Contact forces on a line: energy bounds for AABBC with masses 1 : 4 : 6

Particles on a continuous line, at zero total momentum, have H = Σpᵢ²/2mᵢ − Σgᵢⱼ δ(xᵢ − xⱼ), with ħ = 1, masses m_A = 1, m_B = 4 and m_C = 6, and couplings g_AA = 3, g_AB = 1, g_AC = −1, g_BB = 0 and g_BC = 1. Like particles are bosons. Bound the bottom E of the spectrum of AABBC, and test its stability.

Bounds given as decimals are rounded outwards (lower ones down, upper ones up), and decimal values of ε down. Percentages come from the printed numbers.

Pairs. If the kinetic energy is shared out as Σaᵢⱼpᵢⱼ², with pᵢⱼ conjugate to xᵢ − xⱼ, each attractive pair contributes at least −g²/4a. With μ the reduced mass, the naive a = 1/(8μ) drops the pairs' overall motion, and Hall and Post's a = (mᵢ + mⱼ)/(2μΣm) does not. Their optimized version also mixes spectators' momenta into each pᵢⱼ (particles are numbered alphabetically). Percentages are gaps to the best upper bound, relative to its size.
The attractive pairs AA, AB and BC get a = (1/4, 5/32, 5/96) and E ≥ −9 + 4 × (−8/5) + 2 × (−24/5) = −25 (273%), or a = (1/8, 25/128, 25/192) and E ≥ −18 + 4 × (−32/25) + 2 × (−48/25) = −674/25 (303%). With p₁₂ = (p₁ − p₂)/2, p₁₃ = (p₁ − p₃)/2 − (19/536)p₂ − (47/268)p₄ − (147/536)p₅ and p₃₅ = (p₃ − p₅)/2 + (7/256)(p₁ + p₂) − (23/128)p₄, the shares can be a = (0.72919, 0.23581, 0.16286), rounded down, and E ≥ −10.397 (55%).

Orderings. Cut space into the orderings of the particles, and split each contact's g into shares y and y′ for the two orderings that meet there. In one ordering, give the particles numbers u that step up by y from left to right. Completing the squares |∂ᵢΨ + 2mᵢuᵢΨ|², with Σmu shifted to 0, absorbs those shares and leaves the energy ε = −2[Σmu² − (Σmu)²/Σm], so E ≥ min ε. One choice is y = g/2. Another is Barta's, 2mᵢuᵢ = −∂ᵢ ln ψ for ψ = exp(−Σκᵢⱼ|xᵢ − xⱼ|) with κ = μg, and then ε is ψ's local energy. Mirror images are counted together.
Here κ = 3/2 (AA), 4/5 (AB), −6/7 (AC), 0 (BB) and 12/5 (BC).
ordering | ε for y = g/2 | 2mu from ψ | its ε
AABBC | −367/32 | −157/70, 53/70, −4/5, −4/5, 108/35 | −3.756
AABCB | −543/32 | −157/70, 53/70, −4/5, −12/7, 4 | −5.127
AACBB | −159/32 | −157/70, 53/70, −228/35, 4, 4 | −10.339
ABABC | −119/8 | −157/70, −12/5, 33/14, −4/5, 108/35 | −6.887
ABACB | −5/2 | −157/70, −12/5, 33/14, −12/7, 4 | −8.259
ABBAC | −1 | −157/70, −12/5, −12/5, 277/70, 108/35 | −12.579
ABBCA | −87/32 | −157/70, −12/5, −12/5, 24/5, 157/70 | −8.391
ABCAB | −95/32 | −157/70, −12/5, 0, 9/14, 4 | −5.442
ABCBA | −8 | −157/70, −12/5, 0, 12/5, 157/70 | −6.471
ACABB | −1 | −157/70, −24/5, −67/70, 4, 4 | −8.894
ACBAB | −359/32 | −157/70, −24/5, 12/5, 9/14, 4 | −7.362
BAABC | −1607/32 | −4, −9/14, 33/14, −4/5, 108/35 | −5.859
BAACB | −639/32 | −4, −9/14, 33/14, −12/7, 4 | −7.230
BABAC | −7 | −4, −9/14, −12/5, 277/70, 108/35 | −11.550
BACAB | −1 | −4, −9/14, 0, 9/14, 4 | −4.414
BBAAC | −607/32 | −4, −4, 67/70, 277/70, 108/35 | −13.082
Halving is limited by BAABC, where u = (0, 1/2, 2, 5/2, 3) and E ≥ −2[333/4 − (61/2)²/16] = −1607/32 (650%). Barta's choice is limited by BBAAC, and gives E ≥ −13.082 (95%).

Best shares. Maximizing min ε, with y + y′ ≥ g at each contact, is a convex problem, whose solution is rounded here. The last column compares its multipliers with the orderings' probabilities in the best one-term trial state, each rounded so that they add up to 1.
ordering | y | ε | probability
AABBC | 1.5, 0.13, 0, 0.39 | −7.131 | 0.131 / 0.188
AABCB | 1.5, −0.29, 0.18, 0.61 | −7.101 | 0.119 / 0.156
AACBB | 1.5, −0.99, 0.82, 0 | −7.044 | 0.083 / 0.068
ABABC | 1.2, 0.87, −0.56, 0.31 | −7.096 | 0.091 / 0.092
ABACB | 0.84, 1.29, −1.36, 0.69 | −7.086 | 0.097 / 0.076
ABBAC | 1.06, 0, 1.56, −1.45 | −7.092 | 0.111 / 0.044
ABBCA | 0.88, 0, 0.66, 0.45 | −7.046 | 0.027 / 0.061
ABCAB | 0.92, 0.38, 0.36, 0.18 | −7.116 | 0.018 / 0.050
ABCBA | 0.82, 0.34, 0.34, 0.82 | −7.232 | 0.018 / 0.041
ACABB | 0.7, −0.01, 0.8, 0 | −7.032 | 0.010 / 0.025
ACBAB | 0.61, 0.62, 0.2, 0.12 | −7.033 | 0.014 / 0.037
BAABC | −0.2, 1.5, −0.58, 0.28 | −7.158 | 0.055 / 0.056
BAACB | 0.16, 1.5, −1.53, 0.72 | −7.046 | 0.064 / 0.046
BABAC | −0.06, 0.52, 1.58, −1.61 | −7.122 | 0.079 / 0.027
BACAB | 0.08, 0.53, 0.53, 0.08 | −7.078 | 0.005 / 0.015
BBAAC | 0, 0.48, 1.5, −1.7 | −7.100 | 0.078 / 0.018
So E ≥ −7.232, and with six decimals in y, E ≥ −7.098 (6.0%, 0.1 s).

Upper bounds. The state exp(−Σ c × gap between neighbours) is continuous if each rate c depends only on the two groups that the gap separates, and an ordering then has weight Π1/c, as does its mirror image.
Barta's ψ has c = 157/70 (A|ABBC), 4 (B|AABC), 108/35 (C|AABB), 52/35 (AA|BBC), 65/14 (AB|ABC), 493/70 (AC|ABB), 8 (BB|AAC) and 16/7 (BC|AAB), and the weighted mean of its unrounded ε gives E ≤ −6.217. Rates (2.5, 4.1, 3.4, 2.4, 4.9, 6.6, 7.3, 3.2) give −6.566, and a sum of six such terms gives −6.697 (12 s).

Result. The same method bounds the fragments, whose energies are the break-up thresholds. For the whole cluster, −7.098 ≤ E ≤ −6.697. The thresholds obey E(AABB) ≥ −5.800, E(AAB) + E(BC) ≥ −5.035, E(BBC) + E(AA) ≥ −4.755 and E(AABC) ≥ −4.434, and the rest are no lower than the last, so AABBC is stable by at least 0.89.